A two-dimensional exciton near a dielectric interface in a magnetic field

At the distance d = 1 begins a medium with 3 times the permittivity, so v = 1/r − 0.5/√(r² + 4). In excitonic units the relative motion in the continuum plane has H = −½∇² + V, with V = −v + 0.005r² for equal masses and zero pseudomomentum in a field B = 0.2. Enclose E, the third level with angular momentum m = 1.

Bounds are rounded outwards (lower ones down, upper ones up), and coefficients so as to raise the parabola. Gaps and percentages come from the printed numbers.

On radial functions, with measure r dr, H = −½(d²/dr² + (1/r)d/dr) + 0.5/r² + V. Near 0, v ≈ 1/r − 0.25, and far out v ≈ 0.5/r + 1/r³. Since V ≥ −1/r, the Coulomb level with two nodes, n = 7/2, gives E ≥ −1²/(2·3.5²) = −2/49. V is concave in r², so it lies below the parabola −0.107 + 0.005679r² that touches at r = 7.4. Its frequency is ω = √0.011358, so E ≤ −0.107 + 6ω ≤ 0.5325.

Some values, each from the unrounded v:
r | r·v | V | parabola
0.2 | 0.950 | −4.75 | −0.107
0.7 | 0.835 | −1.19 | −0.104
2 | 0.646 | −0.303 | −0.0843
3 | 0.584 | −0.150 | −0.0559
5 | 0.536 | 0.0178 | 0.0350
7 | 0.519 | 0.171 | 0.171
10 | 0.510 | 0.449 | 0.461
20 | 0.502 | 1.97 | 2.16
30 | 0.501 | 4.48 | 5.00

Temple's E ≥ ⟨H⟩ − variance/(ρ − ⟨H⟩) needs a floor ρ under all but three levels of m = 1. Counting nodes in a staircase below V gives ρ = 0.65.

Lehmann's and Ritz's bounds from r (1 + (α − 2/3)r)exp(−αr), with a geometric sequence of α chosen afresh in each row. The moments (uncertified) are Ritz's, and the variance is that of the mixture with the highest Temple bound. Gaps are relative to the last ⟨v⟩.
functions | first α | ratio | ⟨r⟩ | ⟨v⟩ | variance | lower | upper | gap/⟨v⟩ | seconds, given the α
3 | 0.63 | 1.2 | 5.23 | 0.327 | 0.029 | 0.24 | 0.52 | 1.7 | 0.02
4 | 0.7 | 1.2 | 7.12 | 0.165 | 0.013 | 0.399 | 0.476 | 0.47 | 0.02
5 | 0.7 | 1.3 | 6.72 | 0.172 | 0.0097 | 0.414 | 0.464 | 0.30 | 0.02
7 | 0.9 | 1.2 | 6.63 | 0.165 | 0.0025 | 0.441 | 0.453 | 0.073 | 0.03
10 | 0.6 | 1.2 | 6.54 | 0.165 | 7.2e-4 | 0.4472 | 0.4493 | 0.013 | 0.02
14 | 0.3 | 1.2 | 6.56 | 0.164 | 2.2e-5 | 0.448875 | 0.448971 | 5.9e-4 | 0.03
19 | 0.3 | 1.2 | 6.56 | 0.164 | 1.4e-5 | 0.448922 | 0.448967 | 2.7e-4 | 0.04

So 0.448922 ≤ E ≤ 0.448967. Half of the variance comes from r < 1.1 with three functions, and from r < 11 with 19. Relative to ⟨v⟩, the earlier lower bound falls short of the best upper one by 299% (Coulomb).

Varying d:
d | parabola | lower | upper
0.35 | 0.5344 | 0.47240 | 0.47257
0.7 | 0.5336 | 0.45826 | 0.45839
1 | 0.5325 | 0.44892 | 0.44897
1.4 | 0.5306 | 0.43936 | 0.43945
2.8 | 0.5214 | 0.41823 | 0.41831